Which of P, Q, G, T1 and T2 are needed: 8 electrons in 8 orbitals of 2-azabutadiene with its C1–C2 bond stretched to 1.50 Å

2-azabutadiene (C₃H₅N, SMILES C=CN=C, with its heavy atoms numbered from the left), with its C1–C2 bond stretched from 1.33 to 1.50 Å. Bond lengths in Å: C1–H5 1.07; C1–H6 1.08. We keep 8 electrons in 8 localized RHF/6-31G orbitals, and freeze the other 22. Filled in the mean field: 1 = σ(C1–H5), 2 = σ(C1–H6), 3 = sp(N), 4 = π(C1–C2). Empty: 5 = π*(C1–C2), 6 = σ*(C1–C2), 7 = σ*(C1–H6), 8 = σ*(C1–H5).

H = Σ h_pq E_pq + ½ Σ (pq|rs)(E_pq E_rs − δ_qr E_ps), where E_pq = a_p†a_q + b_p†b_q, and a and b annihilate up and down electrons. Our bounds are for this finite model, defined by these rounded integrals, with h_pq = h_qp, (pq|rs) = (qp|rs) = (rs|pq) and all others zero. Repulsion integrals under 15 were replaced by their mean field. All energies are in millihartree.
h11 = −3208, h22 = −3244, h33 = −2412, h44 = −2668, h55 = −2495, h66 = −2386, h77 = −2348, h88 = −2312, h12 = −149, h13 = −6, h14 = 3, h16 = 22, h17 = −63, h18 = −359, h23 = 2, h26 = 26, h27 = −320, h28 = −62, h34 = −8, h35 = −65, h36 = 36, h45 = −302, h56 = −4, h57 = −2, h58 = −8, h67 = 27, h68 = 23, h78 = −21
(11|11) = 694, (11|22) = 402, (11|33) = 161, (11|44) = 365, (11|55) = 370, (11|66) = 413, (11|77) = 411, (11|88) = 645, (22|22) = 692, (22|33) = 181, (22|44) = 364, (22|55) = 369, (22|66) = 413, (22|77) = 643, (22|88) = 409, (33|33) = 729, (33|44) = 240, (33|55) = 282, (33|66) = 260, (33|77) = 178, (33|88) = 163, (44|44) = 421, (44|55) = 434, (44|66) = 466, (44|77) = 359, (44|88) = 359, (55|55) = 473, (55|66) = 496, (55|77) = 366, (55|88) = 365, (66|66) = 637, (66|77) = 419, (66|88) = 419, (77|77) = 647, (77|88) = 416, (88|88) = 649
(12|12) = 16, (14|14) = 21, (15|15) = 23, (16|16) = 22, (17|17) = 21, (18|18) = 158, (24|24) = 21, (25|25) = 23, (26|26) = 22, (27|27) = 158, (28|28) = 21, (35|35) = 22, (45|45) = 135, (46|46) = 25, (56|56) = 37, (57|57) = 16, (58|58) = 16, (67|67) = 22, (68|68) = 22, (78|78) = 21
(11|12) = 16, (11|26) = −28, (11|27) = 97, (11|28) = 31, (11|34) = 17, (11|35) = 30, (11|45) = 114, (11|67) = −45, (22|12) = 17, (22|16) = −27, (22|17) = 31, (22|18) = 96, (22|34) = 16, (22|35) = 27, (22|45) = 114, (22|68) = −44, (33|18) = 20, (33|35) = −85, (33|36) = −36, (33|45) = −55, (44|16) = 16, (44|18) = 71, (44|26) = 15, (44|27) = 70, (44|35) = 29, (44|78) = −16, (55|16) = 16, (55|18) = 78, (55|26) = 15, (55|27) = 78, (55|35) = 27, (55|45) = −18, (66|16) = 26, (66|17) = −19, (66|18) = 102, (66|26) = 25, (66|27) = 102, (66|28) = −19, (66|35) = 33, (66|36) = 20, (66|78) = −36, (77|16) = −17, (77|17) = 24, (77|18) = 101, (77|34) = 15, (77|35) = 27, (77|45) = 109, (77|68) = −34, (88|26) = −18, (88|27) = 101, (88|28) = 24, (88|34) = 16, (88|35) = 29, (88|45) = 109, (88|67) = −35
(12|17) = 15, (12|28) = 15, (14|15) = 21, (14|58) = 15, (15|58) = 17, (16|17) = −17, (16|68) = 17, (17|78) = 17, (18|27) = 40, (18|45) = 36, (24|25) = 21, (24|57) = 15, (25|57) = 17, (26|28) = −16, (26|67) = 17, (27|45) = 36, (28|78) = 17, (34|45) = 21

We want the energy E of the lowest singlet to within 1. In which order should the standard conditions be added, and which make others redundant? The variational 2-RDM (two-electron reduced density matrix) lower bound, or bootstrap, is a semidefinite program. Its unknowns are the one- and two-body moments (expectation values), and it minimizes ⟨H⟩ under conditions that the true state meets. The moments that it finds, the minimizer, need not be those of any state. They can be taken real, and averaged over spin rotations. They obey the sum rules ⟨N⟩ = 8, ⟨E_pq N⟩ = 8⟨E_pq⟩ and ⟨S²⟩ = 0, with ⟨b_p†a_q S₊⟩ = 0 since S₊ = Σ a_p†b_p annihilates a singlet. The usual conditions are ⟨O†O⟩ ≥ 0 for every O that removes two electrons (the P condition), adds two (Q) or moves one (G), and each splits into a singlet and a triplet block by the spin of O. We start with P alone. We leave aside doublet T2, which is by far the largest block. At each step we try several further conditions, and keep the cheapest that meets the target, or else the cheapest that gains at least half as much as the best.

For orbital 1, say, α1 = a1†a1, β1 = b1†b1, α1′ = 1 − α1, n1 = E11, m1 = 2 − n1, S1 is its spin, and z1, s1 and d1 project on zero, single and double occupation. A configuration lists the number of electrons in each orbital. The upper bound comes from a truncated configuration-interaction (CI) trial state, here multireference CISD (up to two electrons moved from 22220000 or 22202000), at −13859.389. Its main configurations, with their weights rounded down, are 22220000 93.1%, 22202000 4.7%, 20220020 0.67%, 02220002 0.67%, 21211010 0.12%, 12211001 0.12%. We build several such states with the help of full CI, which is affordable here, and pick one with a small error. Full CI also guides the search, by showing how much is left to gain. Numbers are computed in floating point unless they are called proved. Proved bounds are rounded outwards. Unproved energies and gains can be off by 1 in their last digit, as we round them so that they add up. Working uses the printed numbers, an expectation value given without working uses the unrounded moments, and a 0 may be a small number rounded.

Step 1. P alone gives −18840.428, which leaves a gap of 4981.039. We show a few of the moments, rounded, in units of 10⁻³. We mostly pick ones that differ a lot from the trial state's, or that a test below depends on.
moment | meaning | trial state | minimizer
z3 | sp(N) empty | 0 | −2962
m1m3 | holes in σ(C1–H5) times holes in sp(N) | 0 | 6757
m3m4 | holes in sp(N) times holes in π(C1–C2) | 1 | −3951
S1·S3 | spin correlation of σ(C1–H5) and sp(N) | 0 | −1609
S2·S3 | spin correlation of σ(C1–H6) and sp(N) | 0 | −1133
E21 | an electron from σ(C1–H5) to σ(C1–H6) | 2 | 1819
E72 | an electron from σ(C1–H6) to σ*(C1–H6) | 4 | 511
Against the trial state, the minimizer changes the terms of H that move no electrons by −3743.65. Among the others, it saves most on moving an electron from σ(C1–H5) to σ(C1–H6) (−541.31), then an electron from σ(C1–H6) to σ*(C1–H6) (−325.83), then an electron from σ(C1–H5) to σ*(C1–H5) (−231.87).

To find the numbered tests, we scan thousands of simple inequalities at the minimizer, and pick a few that it breaks, favouring short ones with a large estimated gain.

(1) This tests a diagonal element of Q on sp(N), with u = a3†b3†.
⟨u†u⟩ = ⟨α3′β3′⟩ = −2962, which is impossible. The trial state gives 0.2.

(2) An odd number of electrons in π(C1–C2) and π*(C1–C2) leaves a net spin. With Y = 2 m3 + m4 − n5 + 1 and T = S4 + S5, Y + 2Tz is odd, so its square is at least 1, and averaging over rotations gives 3Y² + 4T² ≥ 3.
⟨Y²⟩ = ⟨1 + 8 m3 + 3 m4 − n5 + 8 z3 + 2 z4 + 2 d5 + 4 m3m4 − 4 m3n5 − 2 m4n5⟩ = 1000 + 8(−1962) + 3(1986) − 23 + 8(−2962) + 2(986) + 2(0) + 4(−3951) − 4(46) − 2(46) = −46565
⟨T²⟩ = ⟨¾ s4 + ¾ s5 + 2 S4·S5⟩ = ¾(14) + ¾(23) + 2(0) = 27.75
⟨3Y² + 4T² − 3⟩ = 3(−46565) + 4(27.75) − 3000 = −142584, which is impossible. The trial state gives 17.5.

Erdahl's T1 condition is ⟨O†O + OO†⟩ ≥ 0 for any sum O of products of three annihilators. The three-body terms cancel. T2 is like T1, but for products of a creator followed by two annihilators. Doublet or quartet limits O to that spin.
A condition's cost is its number of Lagrange multipliers: one for an equation or inequality, and r(r + 1)/2 for each spin block with r rows, which makes 6304 for P, Q and G. Its least eigenvalue is that of its matrix at the current minimizer, in the moments' units, with a row for each distinct product of operators. Its gain is the rise in the bound when we add it and solve again.
condition | cost | least eigenvalue | gain
singlet Q | 666 | −2998 | 4183.108
triplet Q | 406 | −1000 | 3103.686
singlet G | 2080 | −11994 | 4955.414
triplet G | 2080 | −5997 | 4332.438
doublet T1 | 14196 | −2999 | 4718.515
quartet T1 | 1596 | −1000 | 3067.561
quartet T2 | 25200 | −5997 | 4658.447
We keep triplet Q, and the gap falls to 1877.353.

Step 2.
moment | meaning | trial state | minimizer
z3 | sp(N) empty | 0 | −972
S1·S3 | spin correlation of σ(C1–H5) and sp(N) | 0 | −2795
S2·S4 | spin correlation of σ(C1–H6) and π(C1–C2) | 0 | −2109
E54 | an electron from π(C1–C2) to π*(C1–C2) | −22 | −867
E43m3 | an electron from sp(N) to π(C1–C2), times holes in sp(N) | 0 | −118

(3) This tests the amplitude for moving an electron from sp(N) to π(C1–C2) with the Q operators u = a3†b3† and v = a3†b4†.
⟨u†u⟩ = ⟨α3′β3′⟩ = −972, which is already impossible
⟨v†v⟩ = ⟨α3′β4′⟩ = −353, which is already impossible
⟨u†v⟩ = ⟨−b4†b3α3′⟩ = 59
For O = 5u − v, ⟨O†O⟩ = 25(−972) + (−353) − 10(59) = −25243, which is impossible. The trial state gives 2.3.

(4) This tests a diagonal element of T1 on sp(N) and σ*(C1–C2), with u = a3b3a6, writing (u,v) for ⟨u†v + vu†⟩.
(u,u) = ⟨α3β3α6 + α3′β3′α6′⟩ = ⟨α6 + α3′β3′ − α3′α6 − β3′α6⟩ = 1 + (−972) − 1 − 1 = −973, which is impossible. The trial state gives 0.6.

condition | cost | least eigenvalue | gain
singlet Q | 666 | −1000 | 1729.414
singlet G | 2080 | −2969 | 1856.983
triplet G | 2080 | −1961 | 1493.857
doublet T1 | 14196 | −1000 | 1841.464
quartet T1 | 1596 | −20 | 12.075
quartet T2 | 25200 | −1969 | 1816.822
The last addition has cut the gain of quartet T1 from 3067.561 to 12.075. We keep singlet Q, and the gap falls to 147.939.

Step 3.
moment | meaning | trial state | minimizer
d5 | π*(C1–C2) doubly occupied | 50 | 112
m1m4 | holes in σ(C1–H5) times holes in π(C1–C2) | 3 | 227
m2n5 | holes in σ(C1–H6) times electrons in π*(C1–C2) | 4 | 223
n5n8 | electrons in π*(C1–C2) times electrons in σ*(C1–H5) | 3 | 227
E81E54 | electrons from σ(C1–H5) to σ*(C1–H5) and from π(C1–C2) to π*(C1–C2) | −67 | −890
With K = n5 + n6 + n7 + n8 electrons excited, ⟨K(K − 1)⟩/⟨K⟩ would be 1 for double excitations alone. It is 1.05 in the trial state and 4.94 in the minimizer, whose excitations come in larger bunches.

(5) This tests the amplitude for moving a pair from π(C1–C2) to π*(C1–C2) with the T1 operators u = a2a5b5, v = b4a5a7 and w = a2a4b4.
(u,u) = ⟨α2α5β5 + α2′α5′β5′⟩ = ⟨α2′ − α2′α5 − α2′β5 + α5β5⟩ = 57 − 55 − 56 + 112 = 58
(v,v) = ⟨β4α5α7 + β4′α5′α7′⟩ = ⟨β4′ − β4′α5 − β4′α7 + α5α7⟩ = 57 − 55 − 56 + 64 = 10
(w,w) = ⟨α2α4β4 + α2′α4′β4′⟩ = ⟨1 − α2′ − α4′ − β4′ + α2′α4′ + α2′β4′ + α4′β4′⟩ = 1000 − 57 − 57 − 57 + 66 + 43 + 110 = 1048
(u,v) = ⟨−a7†b4†b5a2⟩ = 0
(u,w) = ⟨a5†b5†b4a4⟩ = −330
(v,w) = ⟨a5†a7†a4a2⟩ = 245
For O = 3u − 3v + w, (O,O) = 9(58) + 9(10) + 1048 − 18(0) + 6(−330) − 6(245) = −1790, which is impossible. The trial state gives 174.

(6) Let T = S3 + S4 + S5, the spin of sp(N), π(C1–C2) and π*(C1–C2), and X = s3 − s4 − s5. If just 3 is singly occupied, X = 1 and a spin is left over, so T² ≥ ¾. Otherwise X ≤ 0. So T² ≥ ¾X.
⟨T² − ¾X⟩ = ⟨(3/2) s4 + (3/2) s5 + 2 S3·S4 + 2 S3·S5 + 2 S4·S5⟩ = (3/2)(−107) + (3/2)(−107) + 2(6) + 2(6) + 2(1) = −295, which is impossible. The trial state gives 4.5.

condition | cost | least eigenvalue | gain
singlet G | 2080 | −672 | 138.856
triplet G | 2080 | −82 | 23.287
doublet T1 | 14196 | −152 | 125.483
quartet T1 | 1596 | −128 | 57.562
quartet T2 | 25200 | −213 | 126.932
The last addition has raised the gain of quartet T1 from 12.075 to 57.562. We keep singlet G, and the gap falls to 9.083.

Step 4. The unit is now 10⁻⁴.
moment | meaning | trial state | minimizer
z1 | σ(C1–H5) empty | 75 | 130
z2 | σ(C1–H6) empty | 76 | 130
m1n5 | holes in σ(C1–H5) times electrons in π*(C1–C2) | 35 | 249
m2n5 | holes in σ(C1–H6) times electrons in π*(C1–C2) | 35 | 248
E81² | a pair from σ(C1–H5) to σ*(C1–H5) | −1672 | −2043
Against the trial state, the minimizer changes the terms of H that move no electrons by +15.43. Among the others, it saves most on moving a pair from σ(C1–H5) to σ*(C1–H5) (−5.85), then a pair from σ(C1–H6) to σ*(C1–H6) (−5.85).
⟨K(K − 1)⟩/⟨K⟩ is 1.75, against 1.05 in the trial state.

(7) The spin of σ*(C1–H6) can couple to σ(C1–H6) only while that holds one electron, and S2·S7 is −¾ in a singlet and ¼ in a triplet. So S2·S7 ≥ −¾ s2.
⟨¾ s2 + S2·S7⟩ = ¾(−53) + (−44) ≈ −84, which is impossible. The trial state gives 1.9.

(8) This tests the spins and occupations of σ(C1–H5) with the G operators u = α1′ and v = β1′.
⟨u†u⟩ = ⟨α1′⟩ = 103
⟨v†v⟩ = ⟨β1′⟩ = 103
⟨u†v⟩ = ⟨α1′β1′⟩ = 130
For O = u − v, ⟨O†O⟩ = 103 + 103 − 2(130) = −54, which is impossible. The trial state gives 22.8.

condition | cost | least eigenvalue | gain
triplet G | 2080 | −128 | 4.669
doublet T1 | 14196 | −126 | 7.358
quartet T1 | 1596 | −24 | 1.130
quartet T2 | 25200 | −162 | 7.513
We keep triplet G, and the gap falls to 4.414.

Step 5. The unit is now 10⁻⁵.
moment | meaning | trial state | minimizer
z2 | σ(C1–H6) empty | 756 | 948
m1m4 | holes in σ(C1–H5) times holes in π(C1–C2) | 303 | 1883
m2n7 | holes in σ(C1–H6) times electrons in σ*(C1–H6) | 3109 | 3787
m4n8 | holes in π(C1–C2) times electrons in σ*(C1–H5) | 304 | 1881
E81² | a pair from σ(C1–H5) to σ*(C1–H5) | −16724 | −17838
⟨K(K − 1)⟩/⟨K⟩ is 1.56, against 1.05 in the trial state.

(9) This tests the amplitude for moving a pair from σ*(C1–H6) to σ*(C1–H5) with the T1 operators u = a2a7b7 and v = a2a8b8.
(u,u) = ⟨α2α7β7 + α2′α7′β7′⟩ = ⟨α2′ − α2′α7 − α2′β7 + α7β7⟩ = 1021 − 987 − 907 + 880 = 7
(v,v) = ⟨α2α8β8 + α2′α8′β8′⟩ = ⟨α2′ − α2′α8 − α2′β8 + α8β8⟩ = 1021 − 160 − 102 + 874 = 1633
(u,v) = ⟨a8†b8†b7a7⟩ = 309
For O = 6u − v, (O,O) = 36(7) + 1633 − 12(309) = −1823, which is impossible. The trial state gives 1631.

(10) This tests the amplitude for moving two electrons from σ(C1–H6) and π*(C1–C2) to π(C1–C2) and σ*(C1–H6) with the T2 operators u = b2†a2a7 and v = b4†a2a5.
(u,u) = ⟨α2β2′α7 + α2′β2α7′⟩ = ⟨α2′ − α2′β2′ − α2′α7 + β2′α7⟩ = 1021 − 948 − 987 + 907 = −7, which is already impossible
(v,v) = ⟨α2β4′α5 + α2′β4α5′⟩ = ⟨α2′ − α2′β4′ − α2′α5 + β4′α5⟩ = 1021 − 475 − 427 + 5182 = 5301
(u,v) = ⟨−a7†b4†b2a5⟩ = 623
For O = 12u − v, (O,O) = 144(−7) + 5301 − 24(623) = −10659, which is impossible. The trial state gives 4258.

condition | cost | least eigenvalue | gain
doublet T1 | 14196 | −567 | 2.944
quartet T1 | 1596 | −98 | 0.126
quartet T2 | 25200 | −554 | 2.845
We keep doublet T1, and the gap falls to 1.470.

We stop here, at our limit of five steps.

The bound falls short of the target.

T2′ extends T2 by letting each of its two squares add its own single annihilators, on any of the same orbitals, to O.
We are left with singlet P, triplet P, triplet Q, singlet Q, singlet G, triplet G and doublet T1, which cost 20500 and leave 1.470. For comparison, P, Q and G leave 4.414, and all nine blocks leave 1.141. Adding all of T2′ to those, at a cost of 164856, would leave 0.559.

For the conditions that we kept, the Lagrange multipliers write H as a constant plus terms with nonnegative expectation values (a sum-of-squares certificate, too long to print). Rounding them and the trial state, checking in exact arithmetic and rounding the result outwards proves −13860.860 ≤ E ≤ −13859.389.
Evaluating the certificate in the trial state shows where the remaining gap is, rounded so as to add up: 0.108 in singlet P, 0.003 in triplet P, 0.001 in triplet Q, 0.044 in singlet Q, 0.690 in singlet G, 0.156 in triplet G and 0.468 in doublet T1. Full CI gives −13859.860, so 0.471 of the gap is the trial state's own error.